Classical Heisenberg spins on the checkerboard lattice, with J₁, J₂, J₂′ and J₄

The infinite checkerboard lattice consists of the integer points (x, y) with x + y odd, with metric R² = x² + y². Only symmetries that also keep the grid of points with x and y both even count. Each site has a classical unit vector S in three dimensions, and H = Σ J Sᵢ·Sⱼ, counting each pair once, with couplings labelled by symmetry class.

class | R² | example | pairs per site
1 | 2 | (1,0) to (0,1) | 2
2 | 4 | (−1,0) to (1,0) | 1
2′ | 4 | (0,1) to (2,1) | 1
4 | 10 | (3,0) to (0,1) | 4

Bound the ground-state energy per site, E₀, for (J₁, J₂, J₂′, J₄) = (−5, 1, 4, −2), (6, −1, 1, −1), (6, −4, 4, −1) and (−8, 1, 1, 1).

Decimal bounds are rounded outwards (lower ones down, upper ones up). Gaps come from the printed bounds.

The Luttinger–Tisza method relaxes |S| = 1 on every site to ⟨|S|²⟩ = 1 on average. The energy is then a quadratic form in Fourier modes, so E₀ ≥ min λ(k), where λ is the lowest eigenvalue of Λ = ½ Σ J e^(ik·r), summed over the separations r from one sublattice to another. Here k·r = ux + vy, and the sublattices are those of (0,1) and (1,0). The nonzero upper entries are
Λ₁₁ = J₂ cos 2v + J₂′ cos 2u
Λ₁₂ = 2J₁ cos u cos v + 2J₄(cos 3u cos v + cos u cos 3v)
Λ₂₂ = J₂ cos 2u + J₂′ cos 2v

Symmetric points of the zone, with some exact eigenvalues, are:
k₁ = (0°, 0°): J₂ + J₂′ − 2J₁ − 4J₄, 2J₁ + J₂ + J₂′ + 4J₄
k₂ = (90°, 0°): J₂ − J₂′, J₂′ − J₂
k₃ = (90°, 90°): −J₂ − J₂′ (×2)

For (−5, 1, 4, −2), in terms of each class's mean C = ⟨Sᵢ·Sⱼ⟩, the energy per site is E = −10C₁ + C₂ + 4C₂′ − 8C₄ ≥ −23. A squared sum of the spins a, b, c, … of a cluster is never negative, and averaging it over the cluster's symmetry images constrains these means. Brackets give the classes of its pairs. Elaborate squares can do better than simple ones, but are listed only where they match the best bound from λ.
On the triangle a (0,−1), b (3,0), c (0,1) [ac in class 2; ab, bc in 4], ⟨|a − 2b + c|²⟩ = 6 + 2C₂ − 8C₄, so L₁ = 3 + C₂ − 4C₄ ≥ 0.
On the 4-site cluster a (1,0), b (−2,1), c (0,1), d (1,2) [ac, cd in 1; ad, bc in 2′; ab, bd in 4], ⟨|a − b − c + d|²⟩ = 4 − 4C₁ + 4C₂′ − 4C₄, so L₂ = 1 − C₁ + C₂′ − C₄ ≥ 0. So E + 13 = L₁ + 4L₂ + 6(1 − C₁) ≥ 0.
In floating point, λ = −13, −3, −5 at the symmetric points. The least found is −13, at k₁.
Collinear spins at azimuth k·r + φ on the site at r (one φ for each sublattice), with k = (0°, 0°), φ = (0°, 0°), all at polar angle 90° (as whenever none is given), have C = (1, 1, 1, 1) and E = −13. So E₀ = −13. Relative to the size of the upper bound, the gaps were 77% (bonds) and 0 (squares).

For (6, −1, 1, −1), E = 12C₁ − C₂ + C₂′ − 4C₄ ≥ −18.
On the square a (1,0), b (0,1), c (2,1), d (1,2) [ab, ac, bd, cd in 1; ad, bc in 2′], ⟨|a + b + c + d|²⟩ = 4 + 8C₁ + 4C₂′, so L₃ = 1 + 2C₁ + C₂′ ≥ 0.
On the square a (0,−1), b (−1,0), c (1,0), d (0,1) [ab, ac, bd, cd in 1; ad, bc in 2], ⟨|a + b + c + d|²⟩ = 4 + 8C₁ + 4C₂, so L₄ = 1 + 2C₁ + C₂ ≥ 0.
On a (0,−1), b (1,0), c (3,0), d (0,1) [ab, bd in 1; ad, bc in 2; ac, cd in 4], L₅ = ⟨|a + 2b − c + d|²⟩ = 7 + 8C₁ − 2C₂ − 4C₄ ≥ 0. So E + 9 = L₃ + L₄ + L₅ ≥ 0.
Here λ = −8, −2, 0 at the symmetric points. The least found is −9, at k = (30°, 30°).
Coplanar spins with k = (30°, 30°), φ = (0°, 180°) have C = (−3/4, 1/2, 1/2, 0) and E = −9. So E₀ = −9. The gaps were 100% (bonds) and 0 (squares). The lower bound used only ⟨|S|²⟩ = 1, so it holds for every mode. The uniform mode has eigenvalue 8, so at magnetization M, E ≥ −9 + 17M², and a field h ≥ 34, which adds −hM, saturates the spins.

For (6, −4, 4, −1), E = 12C₁ − 4C₂ + 4C₂′ − 4C₄ ≥ −24.
On (1,0), (3,0), (0,1) [ac in 1; ab in 2; bc in 4], L₆ = ⟨|a − b + c|²⟩ = 3 + 2C₁ − 2C₂ − 2C₄ ≥ 0. So E + 10 = 4L₃ + 2L₆ ≥ 0.
Here λ = −8, −8, 0 at the symmetric points. The least found is −9.4145, at k = (49.4°, 0°). A grid of N steps along each reciprocal period misses at most B(2π/N)²/8, where B sums bounds on Λ's second derivatives in those phases. With B = 24, the grids N = 8, 64, 8192 (refined only where needed, in interval arithmetic) have the least λ = −9.3808, −9.4121, −9.4145, and so prove E₀ ≥ −11.3, −9.442, −9.4146. The eigenvector there would need |S|² = (1.49, 0.51) on the sublattices.
Coplanar spins with k = (30°, 30°), φ = (0°, 180°) have C = (−3/4, 1/2, 1/2, 0) and E = −9. Noncoplanar spins, optimized in the 32-site cell with periods (8,0), (0,8) (directions not listed), have C = (−0.625982, 0.713321, 0.275341, 0) and E ≤ −9.2637. So −9.4146 ≤ E₀ ≤ −9.2637. The gaps were 159% (bonds), 7.9% (squares) and 1.6% (Luttinger–Tisza).

For (−8, 1, 1, 1), E = −16C₁ + C₂ + C₂′ + 4C₄ ≥ −22.
On the sites of L₃, ⟨|a − b − c + d|²⟩ = 4 − 8C₁ + 4C₂′, so L₇ = 1 − 2C₁ + C₂′ ≥ 0.
On the sites of L₄, ⟨|b + c − a − d|²⟩ = 4 − 8C₁ + 4C₂, so L₈ = 1 − 2C₁ + C₂ ≥ 0.
On the sites of L₂, L₉ = ⟨|a + b − 2c + d|²⟩ = 7 − 8C₁ − 2C₂′ + 4C₄ ≥ 0. So E + 11 = 3L₇ + L₈ + L₉ ≥ 0.
Here λ = −10, 0, −2 at the symmetric points. The least found is −11, at k = (30°, 30°).
Coplanar spins with k = (30°, 30°), φ = (0°, 0°) have C = (3/4, 1/2, 1/2, 0) and E = −11. So E₀ = −11. The gaps were 100% (bonds) and 0 (squares).